The 5gγ level of NaLi¹³⁺ at R = 1.5 bohr

An electron in ℝ³ has H = −½Δ − 11/r_A − 3/r_B in atomic units, with A and B fixed 1.5 apart. In ξ = (r_A+r_B)/1.5 and η = (r_B−r_A)/1.5, 5gγ has axial angular momentum m = 4, no node in ξ and no node in η. We enclose the 5gγ eigenvalue E.

Bounds are rounded outwards (lower ones down, upper ones up). Gaps and percentages come from the printed numbers, unless stated otherwise.

At R = 0 the level is the 5g state of charge 14, at −98/25. At large R, 5gγ becomes A's n = 5 parabolic state with n₁ = 0, n₂ = 0, at −121/50.

With E = −(8/9)p², 2r_Ar_B(H−E) splits into
X = −∂(ξ²−1)∂ + 16/(ξ²−1) + p²(ξ²−1) − 21ξ on ξ > 1 and Y = −∂(1−η²)∂ + 16/(1−η²) + p²(1−η²) − 12η on |η| < 1.
Let α be X's lowest eigenvalue, and β Y's lowest. Both grow with p, and they cancel at the p of 5gγ. So any p and λ with α ≥ λ ≥ −β prove E ≥ −(8/9)p², and the reverse inequalities prove the reverse.

For a lower bound take p = 2.03 and λ = −22.2, and put ν = 21/2p = 150/29 and x = 4.06(ξ−1). Expand in Laguerre functions, f = x² e^(−x/2) Σ cₖLₖ⁽⁴⁾(x), whose squared norms go as the binomials C(k+4,4). X is the diagonal 8.12(k+5/2) − ν(ν−1) − 21, plus D†D with D = x d/dx + x/2 − 121/29, minus 32.48/(x+8.12). D†D is a sum of squares that link neighbouring k. The last term is −4 plus more squares, since f²x/(x+8.12) is the minimum of (f−d)² + xd²/8.12 over a second series d with coefficients dₖ. Dropping the squares that reach k ≥ 2 can only lower X + 22.2. It leaves a diagonal tail ≥ 12.1 and this form, exact in the proof and rounded here:
−4.081c₀² + 20.19c₁² + (2.172c₀ + 5c₁)² + 4(c₀ − d₀)² + 20(c₁ − d₁)² + 2.463(d₀ − d₁)².
Gaussian elimination, here and below on the exact form, gives the pivots 6.46 (d₀), 2.16 (c₀), 20.4 (d₁), 3.18 (c₁). Each negative one counts an eigenvalue under λ, and with no negative pivot, α ≥ −22.2.

On series Σ (2l+1)uₗPₗ⁽⁴⁾(η) of associated Legendre functions, Y − 22.2 has the form Σ C(l+4,8)[(2l+1)(l²+l−34.2)uₗ² + 12(l+5)(uₗ−uₗ₊₁)² + 4.1209(l+5)(l+6)(uₗ−uₗ₊₂)²/(2l+3)]. Dropping the squares that reach l ≥ 8 leaves a tail ≥ 37.8 and this symmetric 4×4 band matrix:
l | diagonal | to l+1 | to l+2 | pivot
4 | 13.92 | −108 | −33.72 | 13.9
5 | 1086 | −1080 | −313.8 | 248
6 | 11617 | −5940 | – | 4273
7 | 60209 | – | – | 46157
With no negative pivot, β ≥ 22.2 and E ≥ −(8/9)(2.03)² ≥ −3.664.

For an upper bound keep every square, but set the coefficients with k ≥ 2 or l ≥ 8 to zero, which can only raise α and β. At p = 2.01, λ = −22.3 and ν = 350/67, X + 22.3 gives
−4.665c₀² + 16.87c₁² + (2.224c₀ + 5c₁)² + 5(1.224c₁)² + 4(c₀ − d₀)² + 20(c₁ − d₁)² + 2.488(d₀ − d₁)² + 14.93d₁²,
which is about −1.7 at (d₀, c₀, d₁, c₁) = (7, 12, −1, −2), so α < −22.3. Y − 22.3 gives Σ C(l+4,8)[(2l+1)(l²+l−34.3)uₗ² + 12(l+5)(uₗ−uₗ₊₁)² + 4.0401(l+5)(l+6)(uₗ−uₗ₊₂)²/(2l+3)], which is about −1794 at (u₄, u₅, u₆, u₇) = (100, 11, 1, 0). So β < 22.3 and E < −3.591.

Keeping N Laguerre and L Legendre terms, and tuning p, gives these bounds on E. The spreads are the distances between the two bounds on α, and on β, at the true p.
N | L | α spread | β spread | lower | upper | gap/(−E) | time
0 | 0 | – | – | −6.79 | none | – | 6 ms
2 | 2 | 0.3 | 7 | −4.59 | −3.58 | 28% | 9 ms
2 | 4 | 0.3 | 0.04 | −3.640 | −3.600 | 1.1% | 8 ms
3 | 6 | 0.0002 | 3×10⁻⁵ | −3.610989 | −3.610962 | 0.00075% | 7 ms
4 | 8 | 1×10⁻⁶ | 8×10⁻⁹ | −3.61097056 | −3.61097040 | 4.4×10⁻⁶% | 7 ms
The first row, with no squares, solves 10p + 10.5/p − 110.25/p² = 17. With long cuts but one whole group of squares omitted, the bound is −5.11 without 12(1−η) (42% too low), −4.11 without p²(1−η²) (14% too low), −3.93 without D†D (8.8% too low) and −3.82 without the differences of the dₖ (5.8% too low).

Uncertified, the eigenfunctions of X and Y for 5gγ have ⟨ξ⟩ = 2.738, ⟨ξ²⟩ = 8.003, ⟨η⟩ = 0.223 and ⟨η²⟩ = 0.132. So ⟨1/r_A⟩ = (4/3)(2.738 + 0.223)/(8.003 − 0.132) = 0.502, ⟨1/r_B⟩ = (4/3)(2.738 − 0.223)/(8.003 − 0.132) = 0.426. Their unrounded values give ⟨−½Δ⟩ = 3.18 and, by the virial theorem, dE/dR = 0.28.

Stretching NaLi¹³⁺ in 5gγ, cuts that reach a gap of 0.01% before rounding give:
R | p | N | L | E
0.8 | 1.1 | 3 | 4 | [−3.8052, −3.8050]
1.5 | 2.0 | 3 | 5 | [−3.6112, −3.6109]
2.5 | 3.2 | 3 | 7 | [−3.3520, −3.3518]
4 | 5.0 | 3 | 8 | [−3.0880, −3.0877]
6 | 7.2 | 3 | 10 | [−2.8926, −2.8924]
12 | 14 | 3 | 15 | [−2.6662, −2.6661]